Quenched free energy of a disordered copolymer at an interface

A directed polymer runs through four layers, and at each step stays, with weight x, or moves to an adjacent one. The new monomer gains the weight u in the first two layers or v in the last two. Steps are independently of type A with (u, v) = (1, 3) or B with (u, v) = (3, 1), equally likely, and x = 2 throughout. Bound γ = lim ⟨ln Z⟩/N = −βf per step.

Bounds are rounded outwards (lower ones down, upper ones up), as are the least and greatest ratios below. Gaps come from the printed numbers.

The state is the layer. From the old state (row) to the new (column), the transfer matrices are A = [2 1 0 0; 1 2 3 0; 0 1 6 3; 0 0 3 6] and B = [6 3 0 0; 3 6 1 0; 0 3 2 1; 0 0 1 2].

By Jensen, averaging Z itself bounds γ from above: (1/2)A + (1/2)B = [4 2 0 0; 2 4 2 0; 0 2 4 2; 0 0 2 4] has the characteristic polynomial λ⁴ − 16λ³ + 84λ² − 160λ + 80 and top eigenvalue 5 + √5 ≈ 7.2361, so γ ≤ 1.9791. Multiplying each type's matrix by some c > 0 only adds ⟨ln c⟩ to γ, but can improve this annealed bound (Morita). Here that gains nothing. Such weights on runs of 2, 3 and 4 steps give 1.9693, 1.9667 and 1.96564. From below, ln Z is convex in the entries' logarithms, so each entry may be replaced by its geometric mean: [3.46410 1.73205 0 0; 1.73205 3.46410 1.73205 0; 0 1.73205 3.46410 1.73205; 0 0 1.73205 3.46410] has eigenvalue 6.2666, and γ ≥ 1.8352.

End the product of matrices with the column e = (1, 1, 4, 1), which doesn't change γ. A step M after the k steps W multiplies Z by a weighted mean of the ratios of WMe's components to We's, whatever came earlier. So the mean logarithms of the least and greatest ratio bound γ.
k = 0: Ae = (3, 15, 28, 18): 3 to 18; Be = (9, 13, 12, 6): 3 to 13. So ln 3 ≤ γ ≤ (1/2) ln 18 + (1/2) ln 13, or 1.098 ≤ γ ≤ 2.728.
k = 1: AAe = (21, 117, 237, 192): 7 to 32/3; ABe = (31, 71, 103, 72): 103/28 to 31/3; BAe = (63, 127, 119, 64): 7 to 32/3; BBe = (93, 117, 69, 24): 4 to 31/3. So (1/2) ln 7 + (1/4) ln(103/28) + (1/4) ln 4 ≤ γ ≤ (1/2) ln(32/3) + (1/2) ln(31/3), or 1.645 ≤ γ ≤ 2.352.
k = 2: AAAe = (159, 966, 2115, 1863): 53/7 to 621/64; AABe = (133, 482, 905, 741): 905/237 to 19/3; ABAe = (253, 674, 1033, 741): 253/31 to 247/24; ABBe = (303, 534, 603, 351): 39/8 to 303/31; BAAe = (477, 1002, 1017, 621): 53/7 to 621/64; BABe = (399, 622, 491, 247): 247/64 to 19/3; BBAe = (759, 1070, 683, 247): 253/31 to 247/24; BBBe = (909, 1050, 513, 117): 39/8 to 303/31. So 1.763 ≤ γ ≤ 2.183.
k = 3: AAAAe = (1284, 8436, 19245, 17523): 428/53 to 649/69; AAABe = (748, 3812, 8135, 7161): 3.843 to 748/159; AABAe = (1180, 4700, 9095, 7545): 8.872 to 10.183; AABBe = (1140, 3180, 5205, 3915): 5.283 to 60/7; ABAAe = (1956, 5532, 8967, 6777): 7.731 to 9.146; ABABe = (1420, 3116, 4309, 2955): 985/247 to 5.613; ABBAe = (2588, 4948, 5909, 3531): 8.541 to 10.060; ABBBe = (2868, 4548, 4479, 2241): 83/13 to 956/101; BAAAe = (3852, 8388, 8991, 5841): 428/53 to 649/69; BAABe = (2244, 4196, 3997, 2387): 3.843 to 748/159; BABAe = (3540, 5836, 4829, 2515): 8.872 to 10.183; BABBe = (3420, 4716, 3159, 1305): 5.283 to 60/7; BBAAe = (5868, 8460, 5661, 2259): 7.731 to 9.146; BBABe = (4260, 5420, 3095, 985): 985/247 to 5.613; BBBAe = (7764, 9380, 4823, 1177): 8.541 to 10.060; BBBBe = (8604, 9540, 4293, 747): 83/13 to 956/101. The unrounded ratios give 1.838 ≤ γ ≤ 2.095.

Gaps are relative to the plain annealed bound's excess over the last row's midpoint, 0.0141.
k | sequences | γ ≥ | γ ≤ | gap | time
3 | 16 | 1.838 | 2.095 | 1823% | <0.01 s
4 | 32 | 1.887 | 2.044 | 1113% | <0.01 s
5 | 64 | 1.916 | 2.014 | 695% | <0.01 s
6 | 128 | 1.935 | 1.995 | 426% | <0.01 s
7 | 256 | 1.946 | 1.984 | 270% | <0.01 s
8 | 512 | 1.953 | 1.977 | 170% | <0.01 s
10 | 2,048 | 1.9607 | 1.9693 | 61% | <0.01 s
12 | 8,192 | 1.9634 | 1.9667 | 23% | 0.03 s
14 | 32,768 | 1.9644 | 1.9657 | 9.2% | 0.1 s
16 | 131,072 | 1.96479 | 1.96526 | 3.3% | 0.5 s
18 | 524,288 | 1.96494 | 1.96512 | 1.3% | 2 s

The periodic chain AB = [15 12 1 0; 12 24 8 3; 3 24 16 12; 0 9 12 15] grows at 1.8813 per step, below γ. Long pure stretches, with eigenvalues 9.2193 and 9.2193, give 2.2213, above γ.